Conserved strings in eight Majorana fermions with five couplings

The γᵢ are Hermitian, with γᵢγⱼ + γⱼγᵢ = 2δᵢⱼ, and act on 16 states, of both fermion parities. A string is a Hermitian product such as iγ₁γ₂, and squares to 1. Find the lowest eigenvalue E₀, and the next, of
  (a) H = −3γ₁γ₂γ₃γ₆ + 2γ₁γ₃γ₇γ₈ − 2γ₂γ₃γ₄γ₈ − 3γ₂γ₄γ₅γ₆ − 3γ₃γ₆γ₇γ₈
  (b) H = γ₁γ₂γ₃γ₆ + γ₁γ₃γ₇γ₈ − γ₂γ₃γ₄γ₈ + γ₂γ₄γ₅γ₆ − 2γ₃γ₆γ₇γ₈
  (c) H = 2γ₁γ₂γ₃γ₆ − 2γ₁γ₃γ₇γ₈ − 2γ₂γ₃γ₄γ₈ + 2γ₂γ₄γ₅γ₆ − γ₃γ₆γ₇γ₈
  (d) H = −γ₁γ₂γ₃γ₆ − 2γ₁γ₃γ₇γ₈ + γ₂γ₃γ₄γ₈ − γ₂γ₄γ₅γ₆ − 2γ₃γ₆γ₇γ₈

Lower bounds are rounded down. Percentages come from the rounded numbers as printed.

(a) A sum Σ aP of mutually anticommuting strings squares to Σ a², so it is at least −√(Σ a²). Splitting the terms into such groups,
  −3γ₂γ₄γ₅γ₆ − 3γ₃γ₆γ₇γ₈ ≥ −√(9 + 9) = −3√2
  −3γ₁γ₂γ₃γ₆ − 2γ₂γ₃γ₄γ₈ + 2γ₁γ₃γ₇γ₈ ≥ −7 (term by term)
and E₀ ≥ −7 − 3√2 ≥ −11.2427.

The independent strings q₁ = γ₁γ₂γ₃γ₆, q₂ = γ₂γ₃γ₄γ₈ and q₃ = γ₁γ₂γ₃γ₄γ₅γ₆γ₇γ₈ commute with each other and with every term, so each can be set to ±1. Since γ₂γ₄γ₅γ₆ = −q₃·γ₁γ₃γ₇γ₈, γ₁γ₂γ₃γ₆ = q₁, γ₂γ₃γ₄γ₈ = q₂,
  H = −3q₁ − 2q₂ + (2 + 3q₃)γ₁γ₃γ₇γ₈ − 3γ₃γ₆γ₇γ₈.
Here γ₁γ₃γ₇γ₈ and γ₃γ₆γ₇γ₈ anticommute. In a sector their sum is traceless, and gives a square root with either sign.

Each row is a sector. Its lowest level is the constant, if any, minus the length of each vector of coefficients.
q₁ q₂ q₃ | constant | coefficients of γ₁γ₃γ₇γ₈, γ₃γ₆γ₇γ₈ | lowest level
+ + + | −5 | (5, −3) | −5 − √34 ≈ −10.831
+ + − | −5 | (−1, −3) | −5 − √10 ≈ −8.162
+ − + | −1 | (5, −3) | −1 − √34 ≈ −6.831
+ − − | −1 | (−1, −3) | −1 − √10 ≈ −4.162
− + + | 1 | (5, −3) | 1 − √34 ≈ −4.831
− + − | 1 | (−1, −3) | 1 − √10 ≈ −2.162
− − + | 5 | (5, −3) | 5 − √34 ≈ −0.831
− − − | 5 | (−1, −3) | 5 − √10 ≈ 1.838

Each choice of the q's and of the roots' signs holds one state. So E₀ = −5 − √34 ≈ −10.8310, with one state. The next level is −5 − √10, and the gap is −√10 + √34 ≈ 2.6687. The first bound was 3.8% too low.

(b) Grouping the terms,
  γ₁γ₃γ₇γ₈ − 2γ₃γ₆γ₇γ₈ ≥ −√(1 + 4) = −√5
  γ₁γ₂γ₃γ₆ + γ₂γ₄γ₅γ₆ − γ₂γ₃γ₄γ₈ ≥ −3 (term by term)
and E₀ ≥ −3 − √5 ≥ −5.2361.

As before,
  H = q₁ − q₂ + (1 − q₃)γ₁γ₃γ₇γ₈ − 2γ₃γ₆γ₇γ₈.

q₁ q₂ q₃ | constant | coefficients of γ₁γ₃γ₇γ₈, γ₃γ₆γ₇γ₈ | lowest level
+ + + | 0 | (0, −2) | −2
+ + − | 0 | (2, −2) | −2√2 ≈ −2.828
+ − + | 2 | (0, −2) | 0
+ − − | 2 | (2, −2) | 2 − 2√2 ≈ −0.828
− + + | −2 | (0, −2) | −4
− + − | −2 | (2, −2) | −2 − 2√2 ≈ −4.828
− − + | 0 | (0, −2) | −2
− − − | 0 | (2, −2) | −2√2 ≈ −2.828

Each choice of the q's and of the roots' signs holds one state. So E₀ = −2 − 2√2 ≈ −4.8284, with one state. The next level is −4, and the gap is −2 + 2√2 ≈ 0.8284. The first bound was 8.4% too low.

(c) Grouping the terms,
  −2γ₁γ₃γ₇γ₈ − γ₃γ₆γ₇γ₈ ≥ −√(4 + 1) = −√5
  2γ₁γ₂γ₃γ₆ + 2γ₂γ₄γ₅γ₆ − 2γ₂γ₃γ₄γ₈ ≥ −6 (term by term)
and E₀ ≥ −6 − √5 ≥ −8.2361.

As before,
  H = 2q₁ − 2q₂ + (−2 − 2q₃)γ₁γ₃γ₇γ₈ − γ₃γ₆γ₇γ₈.

q₁ q₂ q₃ | constant | coefficients of γ₁γ₃γ₇γ₈, γ₃γ₆γ₇γ₈ | lowest level
+ + + | 0 | (−4, −1) | −√17 ≈ −4.123
+ + − | 0 | (0, −1) | −1
+ − + | 4 | (−4, −1) | 4 − √17 ≈ −0.123
+ − − | 4 | (0, −1) | 3
− + + | −4 | (−4, −1) | −4 − √17 ≈ −8.123
− + − | −4 | (0, −1) | −5
− − + | 0 | (−4, −1) | −√17 ≈ −4.123
− − − | 0 | (0, −1) | −1

Each choice of the q's and of the roots' signs holds one state. So E₀ = −4 − √17 ≈ −8.1231, with one state. The next level is −5, and the gap is −1 + √17 ≈ 3.1231. The first bound was 1.4% too low.

(d) Grouping the terms,
  −2γ₁γ₃γ₇γ₈ − 2γ₃γ₆γ₇γ₈ ≥ −√(4 + 4) = −2√2
  −γ₁γ₂γ₃γ₆ − γ₂γ₄γ₅γ₆ + γ₂γ₃γ₄γ₈ ≥ −3 (term by term)
and E₀ ≥ −3 − 2√2 ≥ −5.8285.

As before,
  H = −q₁ + q₂ + (−2 + q₃)γ₁γ₃γ₇γ₈ − 2γ₃γ₆γ₇γ₈.

q₁ q₂ q₃ | constant | coefficients of γ₁γ₃γ₇γ₈, γ₃γ₆γ₇γ₈ | lowest level
+ + + | 0 | (−1, −2) | −√5 ≈ −2.236
+ + − | 0 | (−3, −2) | −√13 ≈ −3.606
+ − + | −2 | (−1, −2) | −2 − √5 ≈ −4.236
+ − − | −2 | (−3, −2) | −2 − √13 ≈ −5.606
− + + | 2 | (−1, −2) | 2 − √5 ≈ −0.236
− + − | 2 | (−3, −2) | 2 − √13 ≈ −1.606
− − + | 0 | (−1, −2) | −√5 ≈ −2.236
− − − | 0 | (−3, −2) | −√13 ≈ −3.606

Each choice of the q's and of the roots' signs holds one state. So E₀ = −2 − √13 ≈ −5.6056, with one state. The next level is −2 − √5, and the gap is −√5 + √13 ≈ 1.3695. The first bound was 4.0% too low.